First stop band of a dielectric stack of five layers

An infinite stack of period 1 has thicknesses d = 0.45, 0.1, 0.2, 0.2 and 0.05 and permittivities ε = 4, 6, 16, 3 and 9. Let ν be the period over the vacuum wavelength, and λ = (2πν)². At normal incidence −(p u′)′ = λ w u, with p = 1 and w = ε. Bound the edges ν₁ and ν₂ of the first gap.

Bounds are rounded outwards (lower ones down, upper ones up). Percentages come from the printed numbers, and those after “at least” are rounded down.

The edges are the two lowest antiperiodic eigenvalues λⱼ = 1/xⱼ, and by Hadamard's theorem the period's transfer matrix has (2 + tr T)/4 = Π(1 − λxⱼ). A layer with r = d/p, m = wd and φ² = λrm multiplies (u, pu′) by [[cos φ, r sin φ/φ], [−λm sin φ/φ, cos φ]]. The running product T is a power series with exact rational coefficients, shown here cut short and rounded:

through layer | r | m | T₁₁ | T₁₂ | T₂₁ | T₂₂
1 | 0.45 | 1.8 | 1 − 0.405λ + 0.0273375λ² | 0.45 − 0.06075λ | −1.8λ + 0.243λ² | 1 − 0.405λ + 0.0273375λ²
2 | 0.1 | 0.6 | 1 − 0.615λ + 0.0657375λ² | 0.55 − 0.11575λ | −2.4λ + 0.546λ² | 1 − 0.705λ + 0.0787875λ²
3 | 0.2 | 3.2 | 1 − 1.415λ + 0.44000λ² | 0.75 − 0.45408λ | −5.6λ + 3.6233λ² | 1 − 2.785λ + 0.87959λ²
4 | 0.2 | 0.6 | 1 − 2.595λ + 1.2726λ² | 0.95 − 1.0601λ | −6.2λ + 4.8203λ² | 1 − 3.295λ + 1.3287λ²
5 | 0.05 | 0.45 | 1 − 2.9163λ + 1.5440λ² | 1 − 1.2357λ | −6.65λ + 6.0595λ² | 1 − 3.7338λ + 1.8445λ²

The full, unrounded product has
(2 + tr T)/4 ≈ 1 − 1.6625 λ + 0.8471082 λ² − 0.1704903 λ³ + 0.01830122 λ⁴ − 0.001219067 λ⁵ + …

The xⱼ are the Green's operator's eigenvalues, all positive, and Newton's identities give its traces sₙ = Σ xⱼⁿ:
s₁ = Σr Σm/4 = 1×6.65/4 = 1.6625
s₂ ≈ 1.6625 s₁ − 0.8471082 × 2 ≈ 1.069690
s₃ ≈ 1.6625 s₂ − 0.8471082 s₁ + 0.1704903 × 3 ≈ 0.8815131
s₄ ≈ 1.6625 s₃ − 0.8471082 s₂ + 0.1704903 s₁ − 0.01830122 × 4 ≈ 0.7696076
s₅ ≈ 1.6625 s₄ − 0.8471082 s₃ + 0.1704903 s₂ − 0.01830122 s₁ + 0.001219067 × 5 ≈ 0.6907770

Since x₁ ≤ s₁, ν₁ ≥ 0.123 (Lyapunov, Krein). The ratio sₙ/sₙ₋₁ bounds x₁ from below, being a weighted mean of the xⱼ. Likewise the roots of (s₃ − xs₂)(s₅ − xs₄) = (s₄ − xs₃)² are Ritz values, and bound x₁ and x₂ from below. From these s₂ to s₅, x² − 1.31016x + 0.360210 ≈ 0, so x₁ ≥ 0.91760 and x₂ ≥ 0.392. Each leaves less of s₅ for the other: x₁⁵ + x₂⁵ ≤ s₅, with x₂ ≤ x₁, gives x₁ ≤ 0.92619 and x₂ ≤ 0.526. The exact traces confirm all four. Without rounding, in terms of ν = 1/(2π√x), and ending at other traces, against a true gap of about 0.07070 (uncertified, from the roots of 2 + tr T):

last trace | ν₁ | ν₂ | share of the gap proved
1 | ≥ 0.123 | ≥ 0.174 | none
2 | [0.156, 0.199] | ≥ 0.186 | none
3 | [0.162, 0.176] | ≥ 0.192 | 22.6%
4 | [0.1644, 0.1692] | [0.200, 0.395] | 43.6%
5 | [0.16537, 0.16615] | [0.219, 0.255] | 74.8%
6 | [0.165596, 0.165663] | [0.2323, 0.2388] | 94.3%
7 | [0.1656174, 0.1656225] | [0.2356, 0.2367] | 99.0%
8 | [0.1656190, 0.1656194] | [0.23621, 0.23638] | 99.8%
9 | [0.1656191, 0.1656192] | [0.236303, 0.236328] | 99.98%

Nine traces take 9 ms and forbid 0.1656192 < ν < 0.236303, a band 35% as wide as its central frequency. By their upper bounds, the two edges supply at least 55% and 27% of s₁, and 89% and 10% of s₃. The travel time is Σ√(rm) ≈ 0.900 + 0.245 + 0.800 + 0.346 + 0.150, so Bragg's condition gives ν ≈ 0.205, inside the gap.